Ground-state bootstrap of two coupled Kerr oscillators with one-photon driving

Bosonic modes a and b have, with no cut-off on the number of quanta,
  H = a†²a² − 0.5(a† + a) + b†²b² − 0.5(b† + b) − 0.5(a†b† + ab).
Bound its lowest eigenvalue E₀ on both sides.

Bounds, including derived ones, are rounded outwards (lower ones down, upper ones up). Widths and growth factors come from the printed numbers, and keep two significant digits.

Means are taken in a ground state, averaged over (a, b) → (b, a) and complex conjugation, so they are real. The equations of motion are
  [a, H] = 2a†a² − 0.5b† − 0.5
  [b, H] = 2b†b² − 0.5a† − 0.5
Stationarity, ⟨[O, H]⟩ = 0, gives
  O = a: 2⟨a†a²⟩ − 0.5⟨b⟩ − 0.5 = 0
  O = a²: 4⟨a†a³⟩ + 2⟨a²⟩ − ⟨b†a⟩ − ⟨a⟩ = 0
  O = ab: 2⟨a†a²b⟩ + 2⟨b†ab²⟩ − 0.5⟨a†a⟩ − 0.5⟨b†b⟩ − 0.5⟨a⟩ − 0.5⟨b⟩ − 0.5 = 0
  O = b: 2⟨b†b²⟩ − 0.5⟨a⟩ − 0.5 = 0
No operator lowers the ground energy, so ⟨O†[H, O]⟩ ≥ 0:
  O = a: −2⟨a†²a²⟩ + 0.5⟨ab⟩ + 0.5⟨a⟩ ≥ 0
  O = a†: 2⟨a†²a²⟩ + 4⟨a†a⟩ − 0.5⟨ab⟩ − 0.5⟨a⟩ ≥ 0
  O = a†a: 0.5⟨ab⟩ + 0.5⟨a⟩ ≥ 0
  O = a†b: 2⟨a†²b†a²b⟩ − 2⟨a†b†²ab²⟩ + 0.5⟨a†a²b⟩ + 4⟨a†b†ab⟩ − 0.5⟨b†ab²⟩ − 2⟨b†²b²⟩ + 0.5⟨a†ab⟩ − 0.5⟨b†ab⟩ + ⟨ab⟩ + 0.5⟨b⟩ ≥ 0

For a short certificate, H equals −2.2 + v†Gv, where the positive pivots of G's Gaussian elimination show that it is a sum of squares:
  v = (b†b, a†a, b, a, b†, a†, 1), G = [1, 0, 0.35, 0.171, −0.35, −0.171, −0.852; 0, 1, 0.171, 0.35, −0.171, −0.35, −0.852; 0.35, 0.171, 0.462, −0.037, 0, −0.25, −0.573; 0.171, 0.35, −0.037, 0.462, −0.25, 0, −0.573; −0.35, −0.171, 0, −0.25, 0.242, 0.037, 0.423; −0.171, −0.35, −0.25, 0, 0.037, 0.242, 0.423; −0.852, −0.852, −0.573, −0.573, 0.423, 0.423, 1.716], pivots ≈ 1.0, 1.0, 0.31, 0.23, 0.0036, 0.0033, 0.043
So E₀ ≥ −2.2.

By themselves, squares O†O with O above degree 2 add nothing, since their leading terms can't cancel. They count in the rows that impose both ⟨O†O⟩ ≥ 0 and ⟨O†[H, O]⟩ ≥ 0. The table has the least and greatest ⟨H⟩ that the constraints allow, for all O up to a degree, from exactly checked semidefinite duals. The width between them is relative to 0.465, the best upper bound's gain over the best coherent state, whose energy is about −1.430.

constraints | free moments | lower | upper | width | seconds
squares only | 21 | −1.8966 | none | — | 0.02
both, degree 2 | 29 | −1.8965 | −1.422 | 1.0 | 0.06
both, degree 3 | 66 | −1.8947353 | −1.89458 | 3.3×10⁻⁴ | 0.4
both, degree 4 | 123 | −1.894727313 | −1.894727312 | 2.2×10⁻⁹ | 5

A trial state with 30 oscillator states a mode gives E₀ ≤ −1.894727312. With constraints left out at degree 3, each bound's distance from the opposite end of the best interval, [−1.894727313, −1.894727312], grows by the factor in brackets:

restriction | lower | upper
O above degree 2 only annihilates | −1.8963 (×200) | −1.842 (×360)
O above degree 2 has at most one creation operator | −1.89501 (×35) | −1.8883 (×44)
no O above degree 2 mixes modes | −1.89509 (×45) | −1.884 (×73)
⟨O†[H, O]⟩ ≥ 0 only to degree 2, stationarity kept | −1.894755 (×3.5) | −1.8895 (×35)
⟨O†O⟩ only to degree 2 | −1.8959 (×150) | −1.874 (×140)

With ⟨H⟩ at most the trial state's energy, the constraints bound other means, beside uncertified values.

mean of | certified at degree 3 | an optimum with squares only
a†a | [0.83091, 0.83096] | 0.83
a†²a² | [0.27833, 0.27840] | 0.28
a† + a | [1.61713, 1.61722] | 1.62
a†² + a² | [0.75346, 0.75354] | 0.75
a†b + b†a | [1.11905, 1.11911] | 1.11
a†b† + ab | [1.66848, 1.66865] | 1.67
a†b†ab | [0.81615, 0.81626] | 0.82

The best coherent state, rounded to a = 0.8 and b = 0.8, gives E₀ ≤ −1.420. On the Fock states |0, 0⟩, |0, 1⟩, |1, 0⟩, |1, 1⟩, |1, 2⟩,
  H = [0, −0.5, −0.5, −0.5, 0; −0.5, 0, 0, −0.5, −0.5√2; −0.5, 0, 0, −0.5, 0; −0.5, −0.5, −0.5, 0, −0.5√2; 0, −0.5√2, 0, −0.5√2, 2],
and the vector (0.86, 0.83, 0.65, 1, 0.38) gives E₀ ≤ −1.43. The ratio ⟨a†²a²⟩/⟨a†a⟩² is in [0.4030, 0.4033], so the number distribution is narrower than Poisson's. The variance of a + a† is in [0.7998, 0.8004], below the vacuum's 1. The covariance of a†a and b†b is positive, in [0.12565, 0.12585].